Moment hierarchy for the spin-1/2 Heisenberg model on a 1/3-depleted triangular lattice, J = (1, 0.4, 1, 0.5)

Spins 1/2 sit on an infinite triangular lattice with 1/3 of its sites removed. Its 2D cell has eight sites (A1, A2, B1, B2, C1 to C4), and C3(1,0) is C3 shifted by (1,0) cells. Each cell's 14 bonds form four symmetry classes:
class 1, J₁ = 1: C1–C3(1,0), C2–C4 (making dimers)
class 2, J₂ = 0.4: A1–C1, A1–C3, A2–C2, A2–C4(1,0) (making three-site paths)
class 3, J₃ = 1: B1–C2, B1–C3, B2–C1, B2–C4(1,−1) (making three-site paths)
class 4, J₄ = 0.5: A1–B1, A1–B2, A2–B1, A2–B2(0,1) (making chains)
H = Σ J Sᵢ·Sⱼ counts each bond once, with ħ = 1. Bound the ground-state energy per site, e.

Bounds and proved ranges are rounded outwards (lower ends down, upper ends up). Gaps and percentages come from the printed numbers.

Let c₁, c₂, c₃, c₄ be the means of ⟨S·S⟩ over each class. Then e = 0.25 c₁ + 0.2 c₂ + 0.5 c₃ + 0.25 c₄. Adding angular momenta shows c₁ + c₃ ≥ −1 on a two-arm star (C1, B2, C3(1,0)), 2c₃ + 2c₄ ≥ −3/2 on a four-arm star (B1, A1, A2, C2, C3) and c₂ + c₃ + c₄ ≥ −3/4 on a triangle (A1, B1, C3). Multiplying by 0.25, 0.025 and 0.2 and summing gives e ≥ −0.4375.

Any state bounds e from above. These repeat a unit along the given cell vectors, perhaps with commuting or disjoint gates on top, so that interval arithmetic can evaluate them on the infinite lattice.
optimized unit | repeated by | e ≤
16 unentangled spins | (2,0) (0,1) | −0.2031
eight spins with 14 commuting gates exp(−iθSᶻSᶻ), one a bond, in local axes | (1,0) (0,1) | −0.3197
one 16-site cluster | (2,0) (0,1) | −0.3363
one 16-site cluster joined by two 4-site gates | (2,0) (0,1) | −0.3541

The matrix ⟨P†Q⟩ over any list of operators is positive semidefinite in every state. A ground state averaged over symmetries keeps its energy, so entries can be equated under translations and 4 point operations, and many vanish or coincide by spin symmetries and time reversal. Optimizing over the remaining entries, or moments, is a semidefinite program, whose dual certificate is verified in interval arithmetic. Lists are centred on A1, B1 and C1, with 1 included, and reach is the sum of an operator's sites' distances from the centre, in bonds. For example, with A1, C1, B1 as sites 0 to 2, the matrix's real part, summed over components, includes
P \ Q | S₀ | S₁ | S₂ | iS₀×S₁ | iS₀×S₂
S₀ | 3/4 | c₂ | c₄ | −c₂ | −c₄
S₁ | c₂ | 3/4 | ⟨S₁·S₂⟩ | c₂ | 0
S₂ | c₄ | ⟨S₁·S₂⟩ | 3/4 | 0 | c₄
iS₀×S₁ | −c₂ | c₂ | 0 | 3/8 − (1/2)c₂ | (1/2)⟨S₁·S₂⟩
iS₀×S₂ | −c₄ | 0 | c₄ | (1/2)⟨S₁·S₂⟩ | 3/8 − (1/2)c₄

rung | operators added (how many at each centre) | moments | e ≥ | relative gap to −0.3541 | uncertified c₁, c₂, c₃, c₄ | seconds
1 | Sᵢ to reach 1 (5+5+4) | 12 | −0.6094 | 72% | −0.75, 0.23, −0.69, −0.49 | <0.1
2 | Sᵢ to reach 4 (37+37+34) | 151 | −0.6094 | 72% | −0.75, 0.23, −0.69, −0.49 | <0.1
3 | Sᵢ·Sⱼ on bonds to reach 4 (14+14+13) | 217 | −0.4627 | 31% | −0.62, −0.05, −0.50, −0.21 | <0.1
4 | Sᵢ×Sⱼ on bonds to reach 5 (24+24+23) | 509 | −0.3879 | 9.5% | −0.52, −0.07, −0.35, −0.27 | 0.3
5 | rank-2 SᵢSⱼ on bonds to reach 4 (14+14+13) | 509 | −0.3879 | 9.5% | −0.52, −0.07, −0.35, −0.27 | 0.2
6 | products of spins two steps apart to reach 2 (30+30+24) | 911 | −0.3812 | 7.7% | −0.55, −0.01, −0.35, −0.28 | 0.5
7 | three-spin products to reach 2 (24+24+12) | 1357 | −0.3749 | 5.9% | −0.56, 0.03, −0.35, −0.28 | 2
8 | Sᵢ to reach 5 (55+55+52); Sᵢ×Sⱼ on bonds to reach 6 (28+28+27); products of spins two steps apart to reach 4 (78+78+66); three-spin products to reach 5 (80+80+64) | 4457 | −0.3720 | 5.1% | −0.56, 0.04, −0.34, −0.28 | 34
Rank 2 is the symmetric traceless part of the tensor product, and pairs two steps apart get all three products. Three-spin products live on connected triples, as Sᵢ(Sⱼ·Sₖ) and Sᵢ·(Sⱼ×Sₖ). The levels of a two-arm star require c₁ + c₃ ≥ −1, but rungs 1, 2 and 3 have −1.44, −1.44 and −1.12. Rung 4 has −0.87.

Starting from rung 7's −0.3749, each group of operators is either dropped or extended by one shell, and the extensions' gains were used to choose rung 8:
operators | e ≥ if dropped | next reach (how many) | moments | e ≥ if extended
Sᵢ | −0.3849 | 5 (55+55+52) | 1824 | −0.3747
Sᵢ·Sⱼ on bonds | −0.3749 | 5 (24+24+23) | 1521 | −0.3749
Sᵢ×Sⱼ on bonds | −0.3868 | 6 (28+28+27) | 1485 | −0.3749
rank-2 SᵢSⱼ on bonds | −0.3749 | 5 (24+24+23) | 1521 | −0.3749
products of spins two steps apart | −0.3763 | 3 (48+48+36) | 1619 | −0.3745
three-spin products | −0.3812 | 3 (48+48+36) | 1546 | −0.3741
Dropping Sᵢ×Sⱼ on bonds costs most, 0.0119 or 57% of that rung's gap. Of the extensions that were run, that of three-spin products gains most, 0.0008 or 3.8% of that rung's gap. Adding Sᵢ·Sⱼ on bonds gained 0.1467 at first, but none of that is lost by dropping them now.

Rung 8 raises the −0.4375 worked out above to −0.3720, with a separate certificate that isn't printed. So −0.3720 ≤ e ≤ −0.3541, which is 0.1510 to 0.1689 below the unentangled state's −0.2031. Diagonalizing 16 sites with periods (2,0) (0,1) gives an uncertified −0.3714. Minimizing and maximizing a mean under rung 7 and e ≤ −0.3541 bounds it too.
symmetry-averaged mean | rung 8, uncertified | best trial state | proved range
c₁ | −0.559 | −0.574 | −0.701 to −0.329
c₂ | 0.039 | 0.110 | −0.272 to 0.214
c₃ | −0.339 | −0.307 | not run
c₄ | −0.282 | −0.317 | −0.435 to 0.083
S·S on A1–A2 (2 steps) | 0.179 | not run | ≥ −0.489
S·S on A1–C2 (2 steps) | 0.105 | not run | −0.183 to 0.241
S·S on A1–C2(0,−1) (3 steps) | 0.032 | not run | ≥ −0.399
S·S on A1–C4 (3 steps) | −0.144 | not run | not run
S·S on A1–C2(1,0) (4 steps) | −0.045 | not run | not run

At other values of J₄, rung 7 and a state with commuting gates, its repeating unit and angles chosen afresh for each row, give these bounds, beside the rung's uncertified means:
J₄ | e ≥ | e ≤ | relative gap | c₁ | c₂ | c₃ | c₄ | S·S on A1–A2
−0.1 | −0.3955 | −0.3623 | 9.2% | −0.39 | −0.33 | −0.45 | 0.19 | 0.22
0.1 | −0.3771 | −0.3420 | 10% | −0.39 | −0.31 | −0.45 | 0.17 | 0.21
0.3 | −0.3625 | −0.3224 | 12% | −0.40 | −0.24 | −0.45 | 0.09 | 0.22
0.7 | −0.4081 | −0.3660 | 12% | −0.61 | 0.08 | −0.28 | −0.37 | 0.20
0.9 | −0.4463 | −0.4024 | 11% | −0.64 | 0.09 | −0.25 | −0.40 | 0.20
1.3 | −0.5288 | −0.4783 | 11% | −0.68 | 0.09 | −0.20 | −0.42 | 0.20